Choosing moments to bound the energy of a 12-site piece of the triangular lattice in the Hubbard model

The sites, with one orbital each, lie on a triangular grid:

 1   2   3       4
       5   6   7   8   9
            10  11  12

The 19 nearest-neighbour bonds are 1–2–3, 5–6–7–8–9, 10–11–12, 2–5, 3–5, 3–6, 4–7, 4–8, 6–10, 7–10, 7–11, 8–11, 8–12 and 9–12. The Hamiltonian is H = −t Σ hᵢⱼ + U Σ nᵢ↑nᵢ↓, where hᵢⱼ = Σσ (c†ᵢσ cⱼσ + h.c.) hops along a bond. Here t = 1 and U = 4, so energies are in units of t.

E₀ is the lowest energy of this finite lattice model with 12 electrons. Which of nine families of constraints raise a lower bound on it most cheaply?

Bounds are rounded outwards (lower ones down, upper ones up), and in the table of candidates, shares between 1.5% and 2% are rounded down. Unless stated otherwise, gaps and percentages come from the printed numbers.

The one-electron levels are −3.665, −2.667, −1.562, −0.694, −0.528, 0.271, 1 (twice), 1.260, 1.569, 1.824 and 2.192, so 12 free electrons close a shell below a gap of 0.729, at a total of −17.69. With the interaction, the best determinant found, with Sᶻ = 1, gives E₀ ≤ −6.688, and a Lanczos vector of spin 0 over 853,776 determinants gives E₀ ≤ −8.219. Their difference, 1.531, serves as the correlation energy.

A ground state makes the matrix ⟨A†B⟩ positive semidefinite for A, B in any list of operators, and has ⟨A†(Σnᵢ − 12)⟩ = 0, so the least ⟨H⟩ under these conditions is a lower bound. The first list has 1, cᵢσ, nᵢ, nᵢ↑nᵢ↓, cᵢ↑cᵢ↓, the spins Sᵢ and their adjoints. Averaging over spin rotations and the symmetry (3↔5) leaves 413 unknown moments, and the bound is −16.885. No state has the optimal moments found. They make site 2 empty, single and double with probabilities p₀ = 0.000, p₁ = 1.000 and p₂ = 0.000, for which Cauchy–Schwarz limits √(⟨h₁₂⟩² + ⟨h₂₃⟩² + ⟨h₂₅⟩²) to √(8p₁)(√p₀ + √p₂) = 0.00, yet they have √(1.692² + 0.656² + 0.656²) = 1.93.

At site 2 the equations of motion are
  [c₂↑, H] = −c₁↑ − c₃↑ − c₅↑ + 4n₂↓c₂↑,
  [n₂↓c₂↑, H] = 4n₂↓c₂↑ − (n₂↓c₁↑ − S⁻₂c₁↓ + c†₁↓c₂↑c₂↓) − (n₂↓c₃↑ − S⁻₂c₃↓ + c†₃↓c₂↑c₂↓) − (n₂↓c₅↑ − S⁻₂c₅↓ + c†₅↓c₂↑c₂↓).
They suggest some of these nine candidates, each taken together with adjoints, spin-rotated images and i ↔ j:
- Hubbard operators: nᵢ↓cᵢ↑ on the 12 sites
- bond hops: c†ᵢσ cⱼσ′ on the 19 bonds
- spin-dressed electrons: Sᶻᵢcⱼ↑ + S⁻ᵢcⱼ↓ on the 19 bonds
- charge-dressed electrons: nᵢcⱼ↑ on the 19 bonds
- spin-3/2 operators: S⁺ᵢcⱼ↓ on the 19 bonds
- spin-dressed Hubbard operators: Sᶻᵢ(nⱼ↓ − ½)cⱼ↑ + S⁻ᵢ(nⱼ↑ − ½)cⱼ↓ on the 19 bonds
- distant charge dressings: nᵢcₖ↑ on the 19 pairs i, k two bonds apart
- two-site density matrices: ρ ⪰ 0 on the 19 bonds
- three-site density matrices: ρ ⪰ 0 on the 33 connected triples

Each round tries every candidate left. The table gives the share of the remaining gap that it closes, and in brackets the moments that it adds. Of those that close at least 2% and a third of the round's largest share, the best per added moment is kept. A row ends when its family is kept, and too large means over 3500 moments. We stop after four rounds. Figures for sets whose bounds aren't printed use unrounded values.

candidate | round 1 | round 2 | round 3 | round 4
Hubbard operators | 75% (167) | 65% (117)
bond hops | 76% (931) | 66% (898) | 23% (898) | 3% (791)
spin-dressed electrons | 0% (837) | 26% (787) | 61% (1047)
charge-dressed electrons | 53% (813) | 29% (763) | 17% (1023) | 11% (1713)
spin-3/2 operators | 0% (645) | 7% (611) | 0.2% (611) | 5% (334)
spin-dressed Hubbard operators | 0% (921) | 5% (871) | 25% (1047) | 26% (1675)
distant charge dressings | 11% (791) | 5% (791) | 1.5% (1019) | too large
two-site density matrices | 35% (50)
three-site density matrices | 66% (2018) | 48% (1968) | 28% (1920) | 12% (1581)

round | added | moments | largest block | seconds for the kept set | E₀ ≥ | gap/correlation energy
1 | two-site density matrices | 463 | 22 | 0.3 | −13.895 | 371%
2 | Hubbard operators | 580 | 22 | 0.4 | −10.194 | 129%
3 | spin-dressed electrons | 1627 | 55 | 1.9 | −8.993 | 51%
4 | spin-dressed Hubbard operators | 3302 | 88 | 15 | −8.788 | 37%

The spin-dressed electrons work together with the two-site density matrices: they raise the bound by under 0.001 in round 1, but by 1.474 in round 2. Once the Hubbard operators are in, the gain from bond hops falls from 3.740 to 0.455. Leaving one family out of the final set multiplies its gap by 1.06 (two-site density matrices), 6.6 (Hubbard operators), 2.6 (spin-dressed electrons) and 1.36 (spin-dressed Hubbard operators).

Here are some uncertified moments of the optima found, beside the symmetry-averaged trial state's. Some spin correlations are left out.

moment | round 1 | round 2 | round 4 | trial state
⟨n₁⟩ | 1.004 | 1.015 | 1.033 | 1.056
⟨n₂⟩ | 0.996 | 1.014 | 1.024 | 1.037
⟨n₃⟩ | 0.998 | 0.969 | 1.002 | 0.904
⟨n₄⟩ | 1.022 | 1.033 | 1.033 | 1.025
⟨n₆⟩ | 1.011 | 1.019 | 1.012 | 1.054
⟨n₁↑n₁↓⟩ | 0.059 | 0.068 | 0.092 | 0.115
⟨n₂↑n₂↓⟩ | 0.055 | 0.106 | 0.127 | 0.128
⟨n₃↑n₃↓⟩ | 0.049 | 0.076 | 0.106 | 0.072
⟨n₄↑n₄↓⟩ | 0.079 | 0.097 | 0.127 | 0.137
⟨n₆↑n₆↓⟩ | 0.055 | 0.106 | 0.135 | 0.158
⟨h₁₂⟩ | 1.266 | 1.199 | 1.256 | 1.373
⟨h₂₃⟩ | 0.886 | 0.687 | 0.613 | 0.454
⟨h₃₅⟩ | 0.705 | 0.883 | 0.762 | 1.346
⟨h₃₆⟩ | 0.868 | 0.691 | 0.693 | 0.471
⟨h₄₇⟩ | 1.040 | 0.911 | 0.938 | 1.018
⟨S₁·S₂⟩ | – | – | −0.491 | −0.551
⟨S₂·S₃⟩ | – | – | −0.123 | −0.019
⟨S₃·S₅⟩ | – | – | −0.184 | −0.495
⟨S₃·S₆⟩ | – | – | −0.169 | −0.023

The mean occupations per one-electron orbital, each rounded on its own, are:

level | round 1 | round 2 | round 4 | trial state
−3.665 | 1.988 | 1.970 | 1.919 | 1.915
−2.667 | 1.996 | 1.932 | 1.877 | 1.848
−1.562 | 1.944 | 1.877 | 1.834 | 1.833
−0.694 | 1.936 | 1.696 | 1.734 | 1.753
−0.528 | 1.904 | 1.600 | 1.681 | 1.722
0.271 | 1.293 | 1.045 | 1.196 | 1.526
1.000 | 0.339 | 0.472 | 0.505 | 0.284
1.260 | 0.189 | 0.344 | 0.300 | 0.200
1.569 | 0.039 | 0.257 | 0.198 | 0.220
1.824 | 0.024 | 0.198 | 0.148 | 0.222
2.192 | 0.009 | 0.136 | 0.102 | 0.193

With the multipliers checked in interval arithmetic, the families kept give −8.788 ≤ E₀ ≤ −8.219. For other values of U, here is the bracket with the first list and Hubbard operators, and the share of it that one more family closes. Families that would need 1800 moments or more in the original model are left out.

U | −8 | −2 | 1 | 2 | 8 | 16
E₀ ≤ | −53.495 | −24.764 | −14.726 | −12.158 | −4.563 | −2.405
E₀ ≥ | −55.252 | −25.311 | −14.968 | −13.036 | −7.198 | −4.312
bond hops | 6% | 11% | 23% | 24% | 19% | 17%
spin-dressed electrons | 18% | 42% | 73% | 70% | 70% | 79%
charge-dressed electrons | 52% | 48% | 43% | 28% | 18% | 16%
spin-3/2 operators | 0% | 0% | 0% | 0% | 0% | 0%
spin-dressed Hubbard operators | 16% | 20% | 21% | 22% | 33% | 64%
distant charge dressings | 3% | 10% | 9% | 4% | 1% | 0.2%
two-site density matrices | 6% | 4% | 6% | 11% | 7% | 10%